A local average in the hard-core lattice gas on the star (3.12.12) lattice

The infinite star (3.12.12) lattice has sites A to F in each cell (x,y). The bonds are A–B, A–C, A–F(0,−1), B–C, B–E(−1,0), C–D, D–E, D–F, E–F and their translates, where a bare letter means cell 0. Each site holds n = 0 or 1 particles. The Boltzmann weight has a factor (1 − nᵢnⱼ) for each bond. Bound ⟨nᵢ⟩ on site F, averaged over the lattice's symmetries, in any periodic Gibbs state.

Bounds are rounded outwards (lower ones down, upper ones up), and the gaps between them come from the printed numbers.

Averaging over lattice symmetries keeps a state Gibbs. In a Gibbs state any finite set of free sites has Boltzmann probabilities given its boundary (the Dobrushin–Lanford–Ruelle equations), but the boundary's distribution is unknown. So any quantity's average lies between its least and greatest conditional mean, and terms that average to zero by symmetry may be added to it first. The tables give these conditional means, with one boundary state for each distinct row of means, and in each ⟨X⟩ is the wanted average. Boundary states that break an exclusion, or leave the free sites no allowed state, cannot occur and are left out.

Let site 0 = A be free, with the boundary 1 = B, 2 = C, 3 = F(0,−1). Take X = n₀, Y = (n₁ + n₂ + n₃)/3 and V = (n₁ + n₂)/2. By symmetry ⟨X⟩ = ⟨Y⟩ and ⟨X⟩ = ⟨V⟩.
boundary | odds 0:1 | X | Y | V | X − (3/5)(X − Y) | X − (1/2)(X − V)
000 | 1:1 | 1/2 | 0 | 0 | 1/5 | 1/4
001 | 1:0 | 0 | 1/3 | 0 | 1/5 | 0
010 | 1:0 | 0 | 1/3 | 1/2 | 1/5 | 1/4
011 | 1:0 | 0 | 2/3 | 1/2 | 0.400 | 1/4
X − (3/5)(X − Y) is least at 000, 001 and 010, so ⟨X⟩ ≥ 1/5. X − (1/2)(X − V) is greatest at 000, 010 and 011, so ⟨X⟩ ≤ 1/4.

Let sites 0 = E(−1,0), 1 = A and 2 = B be free, with the boundary 3 = D(−1,0), 4 = F(−1,0), 5 = C, 6 = F(0,−1). Take X = n₀, Y = (n₁ + n₂ + n₃ + n₄ + n₅ + n₆)/6, V = n₂ and W = n₆. By symmetry ⟨X⟩ = ⟨Y⟩, ⟨V⟩ = ⟨W⟩ and ⟨X⟩ = ⟨V⟩.
boundary | odds 000:001:010:100:110 | X | Y | V | W | X − (9/14)(X − Y) + (1/14)(V − W) − (1/28)(X − V) | X − (12/25)(X − Y) + (3/25)(V − W) − (1/5)(X − V)
0000 | 1:1:1:1:1 | 2/5 | 1/10 | 1/5 | 0 | 3/14 | 6/25
0001 | 1:1:0:1:0 | 1/3 | 2/9 | 1/3 | 1 | 3/14 | 0.200
0010 | 1:0:0:1:0 | 1/2 | 1/6 | 0 | 0 | 0.268 | 6/25
0011 | 1:0:0:1:0 | 1/2 | 1/3 | 0 | 1 | 0.304 | 0.200
0100 | 1:1:1:0:0 | 0 | 5/18 | 1/3 | 0 | 3/14 | 6/25
0101 | 1:1:0:0:0 | 0 | 5/12 | 1/2 | 1 | 0.250 | 6/25
0110 | 1:0:0:0:0 | 0 | 1/3 | 0 | 0 | 3/14 | 0.160
0111 | 1:0:0:0:0 | 0 | 1/2 | 0 | 1 | 0.250 | 0.120
X − (9/14)(X − Y) + (1/14)(V − W) − (1/28)(X − V) is least at 0000, 0001 and two other rows, so ⟨X⟩ ≥ 3/14. X − (12/25)(X − Y) + (3/25)(V − W) − (1/5)(X − V) is greatest at 0000, 0010 and two other rows, so ⟨X⟩ ≤ 6/25.

Let sites 0 = A, 1 = B and 2 = C be free, with the boundary 3 = F(0,−1), 4 = E(−1,0), 5 = D. Take X = (n₀ + n₁ + n₂)/3 and Y = (n₃ + n₄ + n₅)/3. By symmetry ⟨X⟩ = ⟨Y⟩.
boundary | odds 000:001:010:100 | X | Y | X − (1/5)(X − Y) | X − (1/13)(X − Y)
000 | 1:1:1:1 | 1/4 | 0 | 1/5 | 3/13
001 | 1:0:1:1 | 2/9 | 1/3 | 0.244 | 3/13
011 | 1:0:0:1 | 1/6 | 2/3 | 0.267 | 0.205
111 | 1:0:0:0 | 0 | 1 | 1/5 | 0.077
X − (1/5)(X − Y) is least at 000 and 111, so ⟨X⟩ ≥ 1/5. X − (1/13)(X − Y) is greatest at 000 and 001, so ⟨X⟩ ≤ 3/13.

Using every such identity gives a linear program for the boundary states' probabilities. Each row below adds one set of free sites, which replaces any that it contains. Gaps are relative to |⟨nᵢ⟩|, which is 0.226 at the last row's midpoint.
region added | unknowns | ⟨nᵢ⟩ ≥ | ⟨nᵢ⟩ ≤ | gap | time
each single site | 4 | 0.200 | 0.250 | 22% | <0.01 s
A, B | 6 | 0.200 | 0.231 | 14% | <0.01 s
F(0,−1), A | 10 | 0.200 | 0.231 | 14% | 0.01 s
A, B, C | 8 | 0.200 | 0.231 | 14% | <0.01 s
E(−1,0), A, B | 16 | 0.2222 | 0.2308 | 3.8% | 0.02 s
A, B, C, D | 7 | 0.2222 | 0.2308 | 3.8% | <0.01 s
D(−1,0), E(−1,0), A, B, C | 16 | 0.2244 | 0.2273 | 1.3% | 0.02 s
D(−1,0), E(−1,0), F(−1,0), A, B, C | 7 | 0.2244 | 0.2273 | 1.3% | <0.01 s
D(0,−1), E(0,−1), F(0,−1), A(1,−1), B(1,−1), A, B | 27 | 0.2244 | 0.2272 | 1.2% | 0.03 s
E(0,−1), F(0,−1), A(1,−1), B(1,−1), C(1,−1), A, B, C | 47 | 0.22625 | 0.22664 | 0.17% | 0.07 s

In row 10, the range is [0.1749, 0.5001] from one region and its own symmetries alone, [0.2248, 0.2273] with identities between single sites and [0.2262, 0.2267] with those between pairs. The largest shifts, in total variation, that each neighbour alone can cause in a site's distribution sum to as much as 3×1/2 = 1.50, so Dobrushin's criterion does not apply. With an added weight w^(nᵢ) for each site, row 10 gives [0.2120, 0.2124] at w = 4/5, [0.2178, 0.2182] at w = 7/8, [0.2342, 0.2348] at w = 8/7 and [0.2394, 0.2401] at w = 5/4.